Eight pairs in 12 levels with a shell gap, with constant pairing

A grain has 12 twofold levels at ε₁, …, ε₁₂ = 0, 1, 2, 3, 4, 5, 6, 7, 9, 10, 11, 12. With b_i† creating a pair in level i and n_i = b_i†b_i = 0 or 1, H = Σ 2ε_i n_i − Σ G_ij b_i†b_j, where G_ij = 0.8 for all i and j. Bound the lowest energy E of 16 electrons that are all paired (495 states).

Bounds are rounded outwards (lower ones down, upper ones up). Gaps come from the printed numbers.

The best single filling of eight levels gives E ≤ 56 − 6.4 = 49.6. Second-order perturbation theory lowers that by 0.8²/4 + 0.8²/6 + 0.8²/6 + 0.8²/8 + … (32 terms) ≈ 1.749, to 47.851, which the bounds below show to be over E. ⟨H⟩ is linear in the positive matrix P_ij = ⟨b_i†b_j⟩ of trace 8, and a single pair's energies are ≥ −3.00, 1.04, 3.19, 5.29, 7.35, …, so E ≥ 8·(−3.00) = −24.00. Yang's cap of 8·5/12 = 10/3 on P's eigenvalues gives E ≥ (10/3)·(−3.00) + (10/3)·1.04 + (4/3)·3.19 ≥ −2.28.

Projected BCS gives E ≤ 45.107 and diagonalization gives E ≤ 45.012, a gain of 4.588 on the single filling, and gaps are shares of that. Minimizing ⟨H⟩ under more and more conditions that every state obeys (⪰ 0 marks a Gram matrix) gives lower bounds:
(1) P ⪰ 0, ⟨n_i⟩ ≤ 1 and Σ⟨n_i⟩ = 8 (78 moments, 30 ms): E ≥ −7.736, gap 1150%. This optimum has |P(1,2)| = 1.00, above √((1 − ⟨n₁⟩)(1 − ⟨n₂⟩)) = √((1 − 1.00)(1 − 1.00)), which (2) forbids.
(2) Holes, ⟨b_i b_j†⟩ ⪰ 0 (78 moments, 30 ms): E ≥ 40.107, gap 107%.
(3) Positive density matrices for all 66 sets of two levels (144 moments, 0.2 s): E ≥ 40.107, no gain to these digits.
(4) ⟨n_i n_j⟩ ⪰ 0 and Σ_j ⟨n_i n_j⟩ = 8⟨n_i⟩ (144 moments, 0.2 s): E ≥ 44.761, gap 5.5%.
(5) The 24 matrices ⟨m b_i†b_j + (1 − m) b_j b_i†⟩ ⪰ 0, with m = n_k or 1 − n_k and i, j ≠ k (144 moments, 0.2 s): E ≥ 44.761, no gain to these digits.
(6) Both halves of (5) separately, with Σ_(k≠i,j) ⟨n_k b_i†b_j⟩ = 7 P_ij for i ≠ j (804 moments, 0.6 s): E ≥ 44.789, gap 4.9%.
At (5), dropping (2) gives 44.641, (3) gives 40.980 and (4) gives 43.112.

Some of the moments at some of these optima (uncertified), beside the trial states':
optimum | (1) | (2) | (4) | (6) | projected BCS | diagonalization
⟨n₁⟩ | 1.00 | 0.92 | 0.97 | 0.97 | 0.97 | 0.97
⟨n₅⟩ | 1.00 | 0.78 | 0.92 | 0.92 | 0.92 | 0.92
⟨n₆⟩ | 1.00 | 0.67 | 0.88 | 0.88 | 0.88 | 0.89
⟨n₇⟩ | 0.75 | 0.50 | 0.84 | 0.83 | 0.83 | 0.84
⟨n₈⟩ | 0.49 | 0.50 | 0.75 | 0.75 | 0.74 | 0.75
⟨n₉⟩ | 0.26 | 0.50 | 0.33 | 0.33 | 0.33 | 0.32
⟨n₁₀⟩ | 0.20 | 0.50 | 0.21 | 0.22 | 0.22 | 0.21
⟨n₁₁⟩ | 0.16 | 0.50 | 0.15 | 0.15 | 0.15 | 0.15
⟨n₁₂⟩ | 0.13 | 0.50 | 0.11 | 0.11 | 0.11 | 0.11
P(8,1) | 0.70 | 0.19 | 0.08 | 0.08 | 0.08 | 0.08
P(8,7) | 0.61 | 0.50 | 0.15 | 0.16 | 0.18 | 0.17
P(8,9) | 0.36 | 0.50 | 0.33 | 0.31 | 0.27 | 0.28
P(8,10) | 0.32 | 0.50 | 0.25 | 0.25 | 0.24 | 0.24
P(8,12) | 0.25 | 0.50 | 0.17 | 0.17 | 0.18 | 0.18
P's top eigenvalue | 8.00 | 4.16 | 2.07 | 2.07 | 2.03 | 2.03

So E is 44.789 to 45.012, with the lower bound from step (6), whose own certificate isn't printed. Other sectors are bounded by separate runs of step (6) and of the trial states. With levels 8 and 9 blocked by single electrons (energy 7 + 9) and seven pairs in the rest, the total is 50.773 to 50.804. Breaking that pair changes the energy by 5.761 to 6.015, against 2 without interaction. With levels 7 and 9 blocked by single electrons (energy 6 + 9) and seven pairs in the rest, the total is 51.613 to 51.653. Breaking that pair changes the energy by 6.601 to 6.864, against 3 without interaction.